Bounds on the magnetization curve of the mixed-spin (1, 1/2) Heisenberg antiferromagnet on the diamond-decorated tungsten carbide net, J = (1/4, 1)

Spins 1 (A sites) and 1/2 (B sites) sit on the infinite tungsten carbide net with every bond replaced by a bonded pair of sites, each joined to both its ends. Its 3D cell has 14 sites (A1, A2, B1 to B12), and B6(−1,0,−1) is B6 shifted by (−1,0,−1) cells. Each cell's 30 bonds form two symmetry classes:
class 1, J₁ = 1/4: A1–B1, A1–B2, A1–B3, A1–B4, A1–B5, A1–B6(−1,0,−1), A1–B7, A1–B8(−1,0,−1), A1–B9, A1–B10, A1–B11, A1–B12, A2–B1(0,−1,0), A2–B2, A2–B3, A2–B4(1,0,0), A2–B5(0,−1,0), A2–B6, A2–B7(0,−1,1), A2–B8, A2–B9(0,−1,1), A2–B10(0,0,1), A2–B11(1,0,0), A2–B12(0,0,1) (making a connected net)
class 2, J₂ = 1: B1–B5, B2–B3, B4–B11, B6–B8, B7–B9, B10–B12 (making dimers)
H = Σ J Sᵢ·Sⱼ − h Σ Sᶻᵢ counts each bond once, with ħ = 1. Bound the ground-state energy per site e at every h ≥ 0, and the field h* at which all spins become polarized.

Decimal bounds and ranges are rounded outwards (lower ends down, upper ends up). Nonzero gaps and the trial energy's size come from the rounded bounds.

Let c₁, c₂ be the mean of ⟨S·S⟩ over each class, and m that of ⟨Sᶻ⟩, which by site letter is m = (1/7)m(A) + (6/7)m(B). Then e = (3/7)c₁ + (3/7)c₂ − hm. A piece with total spin T has Tᶻ ≤ T, so any rising line under its levels, plotted against T, is an operator inequality in Tᶻ. Averaged over the piece's symmetry copies, it holds for these means in any state. S₁, S₂, … are a piece's spins as listed, and a sum of spins shares its letter with its quantum number.

The bond B1–A1 has levels −1, 1/2 at T = 1/2, 3/2, so c₁ ≥ max[−1, (3/2)m(A) + (3/2)m(B) − 7/4].
The bond B1–B5 has levels −3/4, 1/4 at T = 0, 1, so c₂ ≥ max[−3/4, 2m(B) − 3/4].
(a) On the bow tie {A1, B1, B5, B2, B3}, K = S₂+S₃, L = S₄+S₅, M = K+L and T = S₁+M give S₁·M + S₄·S₅ + S₂·S₃ = (1/2)T(T+1) − (1/2)M(M+1) + (1/2)L(L+1) + (1/2)K(K+1) − 5/2. Its lowest level for each T is −5/2, −5/2, −1/2, 5/2 at T = 0, 1, 2, 3, and Tᶻ averages to m(A) + 4m(B). So
  4c₁ + 2c₂ ≥ max[−5/2, 2m(A) + 8m(B) − 9/2, 3m(A) + 12m(B) − 13/2].
(b) On the braced square {A1, A2, B2, B3}, K = S₁+S₂, L = S₃+S₄ and T = K+L give K·L + 3S₃·S₄ = (1/2)T(T+1) + L(L+1) − (1/2)K(K+1) − 9/4. Its lowest level for each T is −9/4, −9/4, −9/4, 11/4 at T = 0, 1, 2, 3, and Tᶻ averages to 2m(A) + 2m(B). So
  4c₁ + 3c₂ ≥ max[−9/4, 10m(A) + 10m(B) − 49/4].

Minimizing e under these, with c₁ ≤ 1/2, c₂ ≤ 1/4, |m(A)| ≤ 1 and |m(B)| ≤ 1/2, gives a broken line:
h | optimal c₁, c₂ | optimal m(A), m(B) | e ≥
0 to 3/10 | 0, −3/4 | 1, 0 | −9/28 − (1/7)h
3/10 to 3/2 | −3/16, −1/2 | 7/8, 1/8 | −33/112 − (13/56)h
3/2 to 9/4 | −1/4, 1/4 | 0, 1/2 | −(3/7)h
above 9/4 | 1/2, 1/4 | 1, 1/2 | 9/28 − (4/7)h
As e is concave in h, and its slope is at least −4/7, only the corners need proof, each by a positive combination of the inequalities:
  h = 0: e = (3/28)c₂ + (3/28)(4c₁ + 3c₂) ≥ −9/112 − 27/112 = −9/28
  h = 3/10: e = (3/28)(c₂ − 2m(B)) + (18/175)(4c₁ + 3c₂) + (3/700)(4c₁ + 3c₂ − 10m(A) − 10m(B)) ≥ −9/112 − 81/350 − 21/400 = −51/140
  h = 3/2: e = (3/14)(c₂ − 2m(B)) + (3/14)(2c₁ + c₂ − m(A) − 4m(B)) ≥ −9/56 − 27/56 = −9/14
  h = 9/4: e = (3/14)(−m(B)) + (3/14)(c₂ − 2m(B)) + (3/28)(4c₁ + 2c₂ − 3m(A) − 12m(B)) ≥ −3/28 − 9/56 − 39/56 = −27/28

Trial states give upper bounds. In the cone state the spins have azimuth 0° at A1, 0° at A2, 120° at B1, 120° at B2, 240° at B3, 120° at B4, 240° at B5, 120° at B6, 120° at B7, 240° at B8, 240° at B9, 120° at B10, 240° at B11, 240° at B12 in every cell, and one polar angle θ. So e ≤ −(9/56) sin²θ + (9/28) cos²θ − (4/7)h cos θ, which is least at cos θ = (16/27)h, up to 1.
State 1 has each class-2 bond at its lowest level with T = Tᶻ = 0, and the other spins up: c₁ = 0, c₂ = −3/4 and m = 1/7, so e ≤ −9/28 − (1/7)h.
State 2 has all spins up: c₁ = 1/2, c₂ = 1/4 and m = 4/7, so e ≤ 9/28 − (4/7)h.

The pieces are added one at a time below. Gaps are relative to 0.321, the size of the trial energy at h = 0. The last column is what the inequalities allow once e is at most the trial energy, before that is rounded.
h | e ≥ from bonds | with (a) | with (b) | e ≤ | gap | m over its saturated value
0 | −0.750 | −0.429 | −0.322 | −0.321 (state 1) | 0% (both are −9/28) | ≤ 0.25
0.5 | −0.786 | −0.500 | −0.411 | −0.392 (state 1) | 5.9% | 0.25 to 0.44
1 | −0.822 | −0.572 | −0.527 | −0.464 (state 1) | 20% | 0.25 to 0.63
1.5 | −0.965 | −0.643 | −0.643 | −0.541 (cone) | 32% | 0.25 to 0.99
2 | −1.179 | −0.858 | −0.858 | −0.821 (state 2) | 12% | 0.62 to 1.00

For 0 < h < 3/10 the lower bound meets state 1, which proves a magnetization plateau at m = 1/7, or 1/4 of saturation. Above h = 9/4 the lower bound equals the polarized state's energy, so h* ≤ 9/4. The cone is lower than that state up to h = 27/16. Small tilts εu, with u = 3, 3, −1, −1, −1, −1, −1, −1, −1, −1, −1, −1, −1, −1 on A1, A2, B1, B2, B3, B4, B5, B6, B7, B8, B9, B10, B11, B12, do better. As Σ(uᵢ − uⱼ)² is 384 and 0 by class, they change a cell's energy by ε²/2 times hΣSᵢuᵢ² − ΣJSᵢSⱼ(uᵢ − uⱼ)² = 24h − 48, which is negative for h < 2. So 2.000 ≤ h* ≤ 2.250.